Moment hierarchy for the spin-1/2 XXZ model on the doubled hexagonal close-packed lattice, J = (1, 1, 1), Δ = 3

Spins 1/2 with Pauli matrices X, Y, Z sit on the infinite doubled hexagonal close-packed lattice (two copies, or layers, joined site by site). Its 3D cell has four sites (A1 to A4), and A1(1,0,0) is A1 shifted by (1,0,0) cells. Each cell's 26 bonds form three symmetry classes:
class 1, J₁ = 1: A1–A1(1,0,0), A1–A1(0,1,0), A1–A1(1,1,0), A2–A2(1,0,0), A2–A2(0,1,0), A2–A2(1,1,0), A3–A3(1,0,0), A3–A3(0,1,0), A3–A3(1,1,0), A4–A4(1,0,0), A4–A4(0,1,0), A4–A4(1,1,0) (in a layer, making sheets)
class 2, J₂ = 1: A1–A3, A1–A3(−1,0,0), A1–A3(0,1,0), A1–A3(0,0,−1), A1–A3(−1,0,−1), A1–A3(0,1,−1), A2–A4, A2–A4(−1,0,0), A2–A4(0,1,0), A2–A4(0,0,−1), A2–A4(−1,0,−1), A2–A4(0,1,−1) (in a layer, making separate nets)
class 3, J₃ = 1: A1–A2, A3–A4 (rungs, making dimers)
H = Σ J (XᵢXⱼ + YᵢYⱼ + Δ ZᵢZⱼ) counts each bond once, with Δ = 3. Bound the ground-state energy per site, e.

Bounds and proved ranges are rounded outwards (lower ends down, upper ends up). Gaps and percentages come from the printed numbers.

Let t₁, t₂, t₃ be the means of ⟨XX + YY⟩ over each class and z₁, z₂, z₃ those of ⟨ZZ⟩ over each class. Then e = 3t₁ + 3t₂ + 0.5 t₃ + 9z₁ + 9z₂ + 1.5 z₃. Averaged over spin rotations about z, a bond has ⟨XX⟩ = ⟨YY⟩ = t/2. One bond splits into blocks with ZZ = −1 and 1, with levels −5, −1, 3. Term by term, e ≥ −(13/2) × 5 = −32.5000.

Any state bounds e from above. These repeat a unit along the given cell vectors, perhaps with commuting or disjoint gates on top, so that interval arithmetic can evaluate them on the infinite lattice.
optimized unit | repeated by | e ≤
eight unentangled spins | (1,2,0) (1,0,0) (0,0,1) | −7.5 + 10⁻⁶
eight spins with 52 commuting gates exp(−iθSᶻSᶻ), one a bond, in local axes | (1,2,0) (1,0,0) (0,0,1) | −7.8192
one 16-site cluster | (2,0,0) (1,2,0) (0,0,1) | −7.6563
one 16-site cluster joined by four 4-site gates | (2,2,0) (1,0,1) (1,0,−1) | −7.7382

The matrix ⟨P†Q⟩ over any list of operators is positive semidefinite in every state. A ground state averaged over symmetries keeps its energy, so entries can be equated under translations and 48 point operations, and many vanish or coincide by spin symmetries and time reversal. Optimizing over the remaining entries, or moments, is a semidefinite program, whose dual certificate is verified in interval arithmetic. The list is centred on A1, with 1 included, and reach is the sum of an operator's sites' distances from the centre, in bonds. For example, with A1, A1(1,0,0), A3, A2 as sites 0 to 3, the matrix's real part includes
P \ Q | X₀ | X₁ | X₂ | iZ₀Y₂ | iZ₀Y₃
X₀ | 1 | (1/2)t₁ | (1/2)t₂ | (1/2)t₂ | (1/2)t₃
X₁ | (1/2)t₁ | 1 | (1/2)t₂ | 0 | 0
X₂ | (1/2)t₂ | (1/2)t₂ | 1 | −z₂ | 0
iZ₀Y₂ | (1/2)t₂ | 0 | −z₂ | 1 | ⟨Y₂Y₃⟩
iZ₀Y₃ | (1/2)t₃ | 0 | 0 | ⟨Y₂Y₃⟩ | 1

rung | operators added (how many) | moments | e ≥ | relative gap to −7.8192 | seconds
1 | X, Y, Z to reach 1 (42); H's own bond strings to reach 1 (39) | 22 | −8.8240 | 13% | <0.1
2 | X, Y, Z to reach 2 (210); H's own bond strings to reach 2 (111) | 305 | −8.8240 | 13% | 0.2
3 | other Pauli strings on bonds to reach 2 (222) | 499 | −8.0079 | 2.4% | 0.4
4 | X, Y, Z to reach 3 (630); H's own bond strings to reach 3 (435); other Pauli strings on bonds to reach 3 (870) | 3393 | −7.9183 | 1.3% | 33
Here and below, a list inherits the bound of any list that it contains, where that is higher than its own solve gave.

Starting from rung 3's −8.0079, each group of operators is either dropped or extended by one shell, and the extensions' gains were used to choose rung 4:
operators | e ≥ if dropped | next reach (how many) | moments | e ≥ if extended
X, Y, Z | −8.8240 | 3 (630) | 685 | −7.9382
H's own bond strings | −8.0079 | 3 (435) | 1745 | −8.0079
other Pauli strings on bonds | −8.8240 | 3 (870) | 1969 | −7.9478
Of the extensions that were run, that of X, Y, Z gains most, 0.0697 or 37% of that rung's gap.

Rung 4 raises the −32.5000 found by hand to −7.9183, with a separate certificate that isn't printed. So −7.9183 ≤ e ≤ −7.8192, which is 0.3192 to 0.4183 below the unentangled state's −7.5. Minimizing and maximizing a mean under rung 3 and e ≤ −7.8192 bounds it too.
symmetry-averaged mean | rung 4, uncertified | best trial state | proved range
t₁ | −0.116 | −0.084 | −0.280 to 0.002
t₂ | −0.116 | −0.084 | −0.289 to −0.007
t₃ | −0.236 | −0.159 | not run
z₁ | −0.315 | −0.322 | not run
z₂ | −0.318 | −0.322 | not run
z₃ | −0.941 | −0.962 | −0.993 to −0.749
XX on A1–A3(1,1,0) (2 steps) | 0.031 | not run | −0.108 to 0.225
XX on A1–A4 (2 steps) | 0.014 | not run | −0.096 to 0.133
XX on A1–A4(1,1,0) (3 steps) | −0.006 | not run | −0.331 to 0.284
XX on A1–A2(0,0,1) (3 steps) | −0.009 | not run | not run

At other values of Δ, rung 3 and a state with commuting gates, its repeating unit and angles chosen afresh for each row, give these bounds, beside some of the rung's uncertified means:
Δ | e ≥ | e ≤ | relative gap | z₁ | z₂ | z₃ | XX on A1–A3(1,1,0)
0 | −3.1353 | −2.7579 | 14% | −0.06 | −0.06 | −0.19 | 0.22
1 | −3.9740 | −3.2070 | 24% | −0.18 | −0.18 | −0.48 | 0.16
2 | −5.7622 | −5.4414 | 5.9% | −0.28 | −0.28 | −0.83 | 0.08
4 | −10.3828 | −10.2494 | 1.3% | −0.32 | −0.32 | −0.96 | 0.03
5 | −12.8080 | −12.7045 | 0.81% | −0.33 | −0.33 | −0.97 | 0.02
7 | −17.7222 | −17.6502 | 0.41% | −0.33 | −0.33 | −0.99 | 0.01